Free fermions in disguise: an open chain of ten spins with multi-spin terms

Each site has a spin ½ with Pauli matrices X, Y, Z, and a string is a product of these. Enclose the lowest eigenvalue E₀ of
  (a) H = −X₁ − Z₁X₂ − Z₁Z₂X₃ − Z₃X₄ − Z₃Z₄X₅ − Z₃Z₄Z₅X₆ − Z₄Z₅Z₆X₇ − Z₆Z₇X₈ − Z₇Z₈X₉ − Z₈Z₉X₁₀
  (b) H = −2X₁ − 3Z₁X₂ − Z₁Z₂X₃ − 3Z₃X₄ − Z₃Z₄X₅ − 2Z₃Z₄Z₅X₆ − 3Z₄Z₅Z₆X₇ − Z₆Z₇X₈ − 2Z₇Z₈X₉ − Z₈Z₉X₁₀
  (c) H = −X₁ − Z₁X₂ − Z₁Z₂X₃ − 2Z₃X₄ − 2Z₃Z₄X₅ − Z₃Z₄Z₅X₆ − 2Z₄Z₅Z₆X₇ − Z₆Z₇X₈ − 2Z₇Z₈X₉ − Z₈Z₉X₁₀

Bounds, including intermediate ones, are rounded outwards (lower ones down, upper ones up). Percentages come from the rounded numbers as printed.

(a) A sum Σ aP of mutually anticommuting strings squares to Σ a², so it is at least −√(Σ a²). Splitting the terms into such groups,
  −X₁ − Z₁X₂ − Z₁Z₂X₃ ≥ −√(1 + 1 + 1) = −√3
  −Z₃X₄ − Z₃Z₄X₅ − Z₃Z₄Z₅X₆ − Z₄Z₅Z₆X₇ ≥ −√(1 + 1 + 1 + 1) = −2
  −Z₆Z₇X₈ − Z₇Z₈X₉ − Z₈Z₉X₁₀ ≥ −√(1 + 1 + 1) = −√3
and E₀ ≥ −2 − 2√3 ≥ −5.4642.

Among earlier terms, the j-th anticommutes with just those from number k on, where k = 1, 1, 3, 3, 3, 4, 6, 7, 8 for j = 2 to 10. As k never falls, the anticommutation graph is a unit interval graph, with no claw and no chordless cycle beyond triangles. By the theorem of Fendley and of Elman, Chapman and Flammia, the levels are then all the sums Σ ±ε, where the 1/ε² are the roots of Q(u), the sum over commuting subsets of terms of Π(−u·coefficient²). Let Qⱼ be Q for the first j terms. A subset either omits the j-th term or omits its neighbours. From Q₀ = 1,
  Q₁ = Q₀ − uQ₀ = 1 − u
  Q₂ = Q₁ − uQ₀ = 1 − 2u
  Q₃ = Q₂ − uQ₀ = 1 − 3u
  Q₄ = Q₃ − uQ₂ = 1 − 4u + 2u²
  Q₅ = Q₄ − uQ₂ = 1 − 5u + 4u²
  Q₆ = Q₅ − uQ₂ = 1 − 6u + 6u²
  Q₇ = Q₆ − uQ₃ = 1 − 7u + 9u²
  Q₈ = Q₇ − uQ₅ = 1 − 8u + 14u² − 4u³
  Q₉ = Q₈ − uQ₆ = 1 − 9u + 20u² − 10u³
  Q₁₀ = Q₉ − uQ₇ = 1 − 10u + 27u² − 19u³
So x = ε² is a root of x³ − 10x² + 27x − 19:
  1.05 < ε < 1.06, where it goes from about −0.047 to 0.13
  1.68 < ε < 1.69, where it goes from about 0.028 to −0.16
  2.46 < ε < 2.47, where it goes from about −0.20 to 0.60

Hence E₀ ≥ −1.06 − 1.69 − 2.47 = −5.22 and E₀ ≤ −5.190, with a gap of at least 2.1 to the next distinct level. Numerically (uncertified) E₀ ≈ −5.1968, so the first bound was 5.1% too low.

(b) Grouping the terms,
  −2X₁ − 3Z₁X₂ − Z₁Z₂X₃ ≥ −√(4 + 9 + 1) = −√14
  −3Z₃X₄ − Z₃Z₄X₅ − 2Z₃Z₄Z₅X₆ − 3Z₄Z₅Z₆X₇ ≥ −√(9 + 1 + 4 + 9) = −√23
  −Z₆Z₇X₈ − 2Z₇Z₈X₉ − Z₈Z₉X₁₀ ≥ −√(1 + 4 + 1) = −√6
and E₀ ≥ −√6 − √14 − √23 ≥ −10.9870.

From Q₀ = 1,
  Q₁ = Q₀ − 4uQ₀ = 1 − 4u
  Q₂ = Q₁ − 9uQ₀ = 1 − 13u
  Q₃ = Q₂ − uQ₀ = 1 − 14u
  Q₄ = Q₃ − 9uQ₂ = 1 − 23u + 117u²
  Q₅ = Q₄ − uQ₂ = 1 − 24u + 130u²
  Q₆ = Q₅ − 4uQ₂ = 1 − 28u + 182u²
  Q₇ = Q₆ − 9uQ₃ = 1 − 37u + 308u²
  Q₈ = Q₇ − uQ₅ = 1 − 38u + 332u² − 130u³
  Q₉ = Q₈ − 4uQ₆ = 1 − 42u + 444u² − 858u³
  Q₁₀ = Q₉ − uQ₇ = 1 − 43u + 481u² − 1166u³
So x = ε² is a root of x³ − 43x² + 481x − 1166:
  1.82 < ε < 1.83, where it goes from about −8.2 to 0.13
  3.62 < ε < 3.63, where it goes from about 3.4 to −6.1
  5.14 < ε < 5.15, where it goes from about −31 to 0.34

Hence E₀ ≥ −1.83 − 3.63 − 5.15 = −10.61 and E₀ ≤ −10.580, with a gap of at least 3.64 to the next distinct level. Numerically E₀ ≈ −10.6033, so the first bound was 3.6% too low.

(c) Grouping the terms,
  −X₁ − Z₁X₂ − Z₁Z₂X₃ ≥ −√(1 + 1 + 1) = −√3
  −2Z₃X₄ − 2Z₃Z₄X₅ − Z₃Z₄Z₅X₆ − 2Z₄Z₅Z₆X₇ ≥ −√(4 + 4 + 1 + 4) = −√13
  −Z₆Z₇X₈ − 2Z₇Z₈X₉ − Z₈Z₉X₁₀ ≥ −√(1 + 4 + 1) = −√6
and E₀ ≥ −√3 − √6 − √13 ≥ −7.7871.

From Q₀ = 1,
  Q₁ = Q₀ − uQ₀ = 1 − u
  Q₂ = Q₁ − uQ₀ = 1 − 2u
  Q₃ = Q₂ − uQ₀ = 1 − 3u
  Q₄ = Q₃ − 4uQ₂ = 1 − 7u + 8u²
  Q₅ = Q₄ − 4uQ₂ = 1 − 11u + 16u²
  Q₆ = Q₅ − uQ₂ = 1 − 12u + 18u²
  Q₇ = Q₆ − 4uQ₃ = 1 − 16u + 30u²
  Q₈ = Q₇ − uQ₅ = 1 − 17u + 41u² − 16u³
  Q₉ = Q₈ − 4uQ₆ = 1 − 21u + 89u² − 88u³
  Q₁₀ = Q₉ − uQ₇ = 1 − 22u + 105u² − 118u³
So x = ε² is a root of x³ − 22x² + 105x − 118:
  1.28 < ε < 1.29, where it goes from about −0.63 to 0.42
  2.12 < ε < 2.13, where it goes from about 0.31 to −1.1
  3.98 < ε < 3.99, where it goes from about −0.31 to 13

Hence E₀ ≥ −1.29 − 2.13 − 3.99 = −7.41 and E₀ ≤ −7.380, with a gap of at least 2.56 to the next distinct level. Numerically E₀ ≈ −7.3885, so the first bound was 5.4% too low.